Proving Temple's hypothesis for ¹A₁, ³B₂ and ¹B₂ in He₂H³⁺ (isosceles triangle with apex angle 120°, R = 0.8 bohr)

Two electrons move in the continuum around fixed nuclei: He(1) and He(2) are each a distance R from H, at an angle of 120°, where R = 0.8. In atomic units Ĥ = h₁ + h₂ + 1/r₁₂, with h = −∇²/2 − 2/r_He(1) − 1/r_H − 2/r_He(2). Energies omit the nuclear repulsion, 2·2/0.8 + 4/1.3856 ≈ 7.887. The point group is C2v, with He(1) at (0, 0.69, −0.08), H at (0, 0, 0.32) and He(2) at (0, −0.69, −0.08). In each of the sectors ¹A₁ (totally symmetric), ³B₂ (transforming like y) and ¹B₂, the levels are E₀ ≤ E₁ ≤ …, with each multiplet counted once. How much repulsion must a bound on E₁ keep for Temple's inequality to bound E₀?

Bounds are rounded outwards (lower ones and ρ down, upper ones up). Gaps and widths come from the printed numbers, and the gaps are rounded up.

For a normalized ψ of K symmetrized correlated Gaussians, λ = ⟨Ĥ⟩ is an upper bound and r = (Ĥ − λ)ψ is the residual. If λ < ρ ≤ E₁, then (Ĥ − E₀)(Ĥ − ρ) ≥ 0, which gives Temple's E₀ ≥ λ − ‖r‖²/(ρ − λ). Even with half its kinetic energy, h is certified to stay above −7.2. So with T the electrons' kinetic energy and any s > 0, Ĥ + c ≥ (T + s)/2 for c = 14.4 + s/2. Dividing the product by Ĥ + c discounts the residual's short wavelengths, and gives the weighted bound E₀ ≥ λ − μ(ρ + c)/(ρ − λ) for a certified μ ≥ 2⟨r|(T + s)⁻¹|r⟩. Both norms are rounded up far enough to cover the rounding of λ.

The states of h below −0.66 are counted by the eigenvalues above 1 of its Birman–Schwinger kernel. Expanding that in 1950 Sturmians, with a bound on the rest, shows that eigenvalue number 30 is at most 0.958, so there are only 29: 12×a₁ + 7×b₂ + 7×b₁ + 3×a₂. Gaussian orbitals |i⟩ approximate those, and 3×a₁ + a₂ + 2×b₂ + b₁ more, marked °, allow for correlation. Bounds on their residuals prove h ≥ Σ eᵢ|i⟩⟨i| − 0.66(1 − P), where P projects on all 36. These are the main ones used below, with their radius about the centre of charge, their mean inverse distance from each kind of centre (which shows where they sit) and their e:

orbital | √⟨r²⟩ | ⟨1/r_He(1)⟩ | ⟨1/r_H⟩ | e
1a₁ | 0.813 | 1.47 | 1.63 | −5.248
1b₂ | 1.05 | 1.55 | 1.09 | −3.843
2a₁ | 1.38 | 0.84 | 1.06 | −2.494
3a₁ | 2.0 | 0.64 | 0.74 | −1.945
2b₂ | 2.5 | 0.57 | 0.51 | −1.485
3b₂ | 2.3 | 0.57 | 0.55 | −1.427
6a₁ | 3.1 | 0.42 | 0.49 | −1.193
4b₂ | 4.5 | 0.32 | 0.30 | −0.811
9b₂° | 2.4 | 1.30 | 0.91 | −0.064
15a₁° | 2.6 | 0.89 | 1.41 | −0.020

Without repulsion a configuration has its bare energy, the sum of its e. A state with an electron outside P is only known to lie above −5.248 − 0.66 = −5.908, a ceiling on every bound from these orbitals. Bazley's projection restores part of the repulsion: by Cauchy–Schwarz, 1/r₁₂ is at least the operator that is (Q r₁₂ Q)⁻¹ on a set Q of configurations and 0 elsewhere, so that replacement lowers every level. A bound is set either by an eigenvalue of the matrix inside Q or by something left outside. Q starts from the lowest two configurations. Each later step adds the lowest one outside if that holds the bound down, and otherwise the one that gains most at that step. The first few give a certificate: with their bare energies D on a diagonal and a rounded matrix M ≥ Q r₁₂ Q, completing squares in D + M⁻¹ − x leaves as many negative ones as there are eigenvalues below x. That is done with the exact M⁻¹ and shown rounded, without terms under 0.0005, and rounding M and x can leave it a little below the table's row for the same configurations. The conclusions use each table's last row, and not these short certificates. Each table also shows how far below λ the two bounds on E₀ fall with that ρ, rounded up.

¹A₁ has 15·16/2 (a₁⊗a₁) + 9·10/2 (b₂⊗b₂) + 8·9/2 (b₁⊗b₁) + 4·5/2 (a₂⊗a₂) = 211 configurations. With K = 256 (92 s), λ = −9.33866593, ‖r‖² = 0.0749, s = 2, c = 15.4 and μ = 1.64×10⁻⁶.

added to Q | its bare energy | ρ set by | ρ | ρ − λ | Temple gap | weighted gap
nothing |  | 1a₁ 2a₁ | −7.742 | 1.59666593 | 0.0470 | 0.00000787
(1a₁)² | −5.248 − 5.248 = −10.496 | 1a₁ 2a₁ | −7.742 | 1.59666593 | 0.0470 | 0.00000787
1a₁ 2a₁ | −5.248 − 2.494 = −7.742 | (1b₂)² | −7.686 | 1.65266593 | 0.0454 | 0.00000766
(1b₂)² | −3.843 − 3.843 = −7.686 | 1a₁ 3a₁ | −7.193 | 2.14566593 | 0.0350 | 0.00000628
1a₁ 3a₁ | −5.248 − 1.945 = −7.193 | Q's matrix | −7.022 | 2.31666593 | 0.0324 | 0.00000594
1a₁ 6a₁ | −5.248 − 1.193 = −6.441 | Q's matrix | −7.005 | 2.33366593 | 0.0321 | 0.00000590
1a₁ 15a₁° | −5.248 − 0.020 = −5.268 | Q's matrix | −6.992 | 2.34666593 | 0.0320 | 0.00000588
all 211 |  | Q's matrix | −6.937 | 2.40166593 | 0.0312 | 0.00000578

Dropping the repulsion already gives ρ > λ. For the first three, with x = −7.023:

rows of M | rows of M⁻¹, to four decimals | diagonal of D + M⁻¹ − x
1.048  −0.044  −0.270 | 1.0074  0.0194  0.2032 | −2.4656
−0.044  1.372  0.087 | 0.0194  0.7323  −0.0440 | 0.0133
−0.270  0.087  1.330 | 0.2032  −0.0440  0.7960 | 0.1330

The quadratic form is about −2.466(v₁ − 0.008v₂ − 0.082v₃)² + 0.150(v₃ − 0.283v₂)² + 0.0014v₂². Outside Q nothing is below 1a₁ 3a₁ at −7.193, so E₁ ≥ −7.193.

³B₂ has 15·9 (a₁⊗b₂) + 8·4 (b₁⊗a₂) = 167 configurations. With K = 256 (93 s), λ = −8.33843598, ‖r‖² = 0.0761, s = 5, c = 16.9 and μ = 1.25×10⁻⁶.

added to Q | its bare energy | ρ set by | ρ | ρ − λ | Temple gap | weighted gap
nothing |  | 1a₁ 2b₂ | −6.733 | 1.60543598 | 0.0475 | 0.00000792
1a₁ 1b₂ | −5.248 − 3.843 = −9.091 | 1a₁ 2b₂ | −6.733 | 1.60543598 | 0.0475 | 0.00000792
1a₁ 2b₂ | −5.248 − 1.485 = −6.733 | 1a₁ 3b₂ | −6.675 | 1.66343598 | 0.0458 | 0.00000769
1a₁ 3b₂ | −5.248 − 1.427 = −6.675 | 1b₂ 2a₁ | −6.337 | 2.00143598 | 0.0381 | 0.00000660
1b₂ 2a₁ | −3.843 − 2.494 = −6.337 | Q's matrix | −6.332 | 2.00643598 | 0.0380 | 0.00000659
1a₁ 9b₂° | −5.248 − 0.064 = −5.312 | Q's matrix | −6.324 | 2.01443598 | 0.0378 | 0.00000657
1a₁ 4b₂ | −5.248 − 0.811 = −6.059 | Q's matrix | −6.314 | 2.02443598 | 0.0376 | 0.00000654
all 167 |  | Q's matrix | −6.298 | 2.04043598 | 0.0373 | 0.00000650

Dropping the repulsion already gives ρ > λ. For the first three, with x = −6.333:

rows of M | rows of M⁻¹, to four decimals | diagonal of D + M⁻¹ − x
1.482  −0.193  0.068 | 0.6823  0.0517  −0.0175 | −2.0757
−0.193  2.501  −0.141 | 0.0517  0.4052  0.0240 | 0.0052
0.068  −0.141  2.238 | −0.0175  0.0240  0.4489 | 0.1069

The quadratic form is about −2.076(v₁ − 0.025v₂ + 0.008v₃)² + 0.107(v₃ + 0.220v₂)² + 0.0013v₂². Outside Q nothing is below 1b₂ 2a₁ at −6.337, so E₁ ≥ −6.337.

¹B₂ has 15·9 (a₁⊗b₂) + 8·4 (b₁⊗a₂) = 167 configurations. With K = 256 (88 s), λ = −7.7845593, ‖r‖² = 0.0889, s = 5, c = 16.9 and μ = 2.52×10⁻⁶.

added to Q | its bare energy | ρ set by | ρ | ρ − λ | Temple gap | weighted gap
nothing |  | 1a₁ 2b₂ | −6.733 | 1.0515593 | 0.0846 | 0.0000244
1a₁ 1b₂ | −5.248 − 3.843 = −9.091 | 1a₁ 2b₂ | −6.733 | 1.0515593 | 0.0846 | 0.0000244
1a₁ 2b₂ | −5.248 − 1.485 = −6.733 | 1a₁ 3b₂ | −6.675 | 1.1095593 | 0.0802 | 0.0000233
1a₁ 3b₂ | −5.248 − 1.427 = −6.675 | 1b₂ 2a₁ | −6.337 | 1.4475593 | 0.0615 | 0.0000184
1b₂ 2a₁ | −3.843 − 2.494 = −6.337 | Q's matrix | −6.318 | 1.4665593 | 0.0607 | 0.0000182
1a₁ 9b₂° | −5.248 − 0.064 = −5.312 | Q's matrix | −6.306 | 1.4785593 | 0.0602 | 0.0000181
1a₁ 4b₂ | −5.248 − 0.811 = −6.059 | Q's matrix | −6.295 | 1.4895593 | 0.0597 | 0.0000180
all 167 |  | Q's matrix | −6.270 | 1.5145593 | 0.0587 | 0.0000177

Dropping the repulsion already gives ρ > λ. For the first three, with x = −6.319:

rows of M | rows of M⁻¹, to four decimals | diagonal of D + M⁻¹ − x
0.942  −0.235  0.094 | 1.0907  0.1008  −0.0397 | −1.6813
−0.235  2.488  −0.142 | 0.1008  0.4127  0.0221 | −0.0013
0.094  −0.142  2.224 | −0.0397  0.0221  0.4527 | 0.0967

The quadratic form is about −1.681(v₁ − 0.060v₂ + 0.024v₃)² + 0.0977(v₃ + 0.202v₂)² + 0.0008v₂². Outside Q nothing is below 1b₂ 2a₁ at −6.337, so E₁ ≥ −6.337.

Below, E₀ is enclosed by λ and the smallest gap. Separate Ritz calculations bound E₁ from above. The width of E₀'s enclosure is given relative to the ionization energy (the ion's ground energy, from a separate trial function, less this level's upper bound: −5.245 + 9.338 = 4.093 for ¹A₁, −5.245 + 8.338 = 3.093 for ³B₂, −5.245 + 7.784 = 2.539 for ¹B₂).

sector | leading configurations of E₀ → E₁ (uncertified) | E₀ | width | E₁ | E₁ − E₀
¹A₁ | (1a₁)² (97%) → 1a₁ 2a₁ (88%) | [−9.33867171, −9.33866593] | 0.00014% | [−6.937, −6.886] | [2.401, 2.453]
³B₂ | 1a₁ 1b₂ (over 99%) → 1a₁ 2b₂ (91%) | [−8.33844248, −8.33843598] | 0.00021% | [−6.298, −6.285] | [2.040, 2.054]
¹B₂ | 1a₁ 1b₂ (96%) → 1a₁ 2b₂ (89%) | [−7.7845770, −7.7845593] | 0.00070% | [−6.27, −6.243] | [1.514, 1.542]

The second Ritz value of ψ's Gaussians, −6.850 in ¹A₁, −6.259 in ³B₂ and −6.236 in ¹B₂, is above E₁ and would be a false ρ. The lowest triplet is ³B₂, as the same methods give ³A₁ ≥ −7.054, ³B₁ ≥ −6.950 and ³A₂ ≥ −6.185.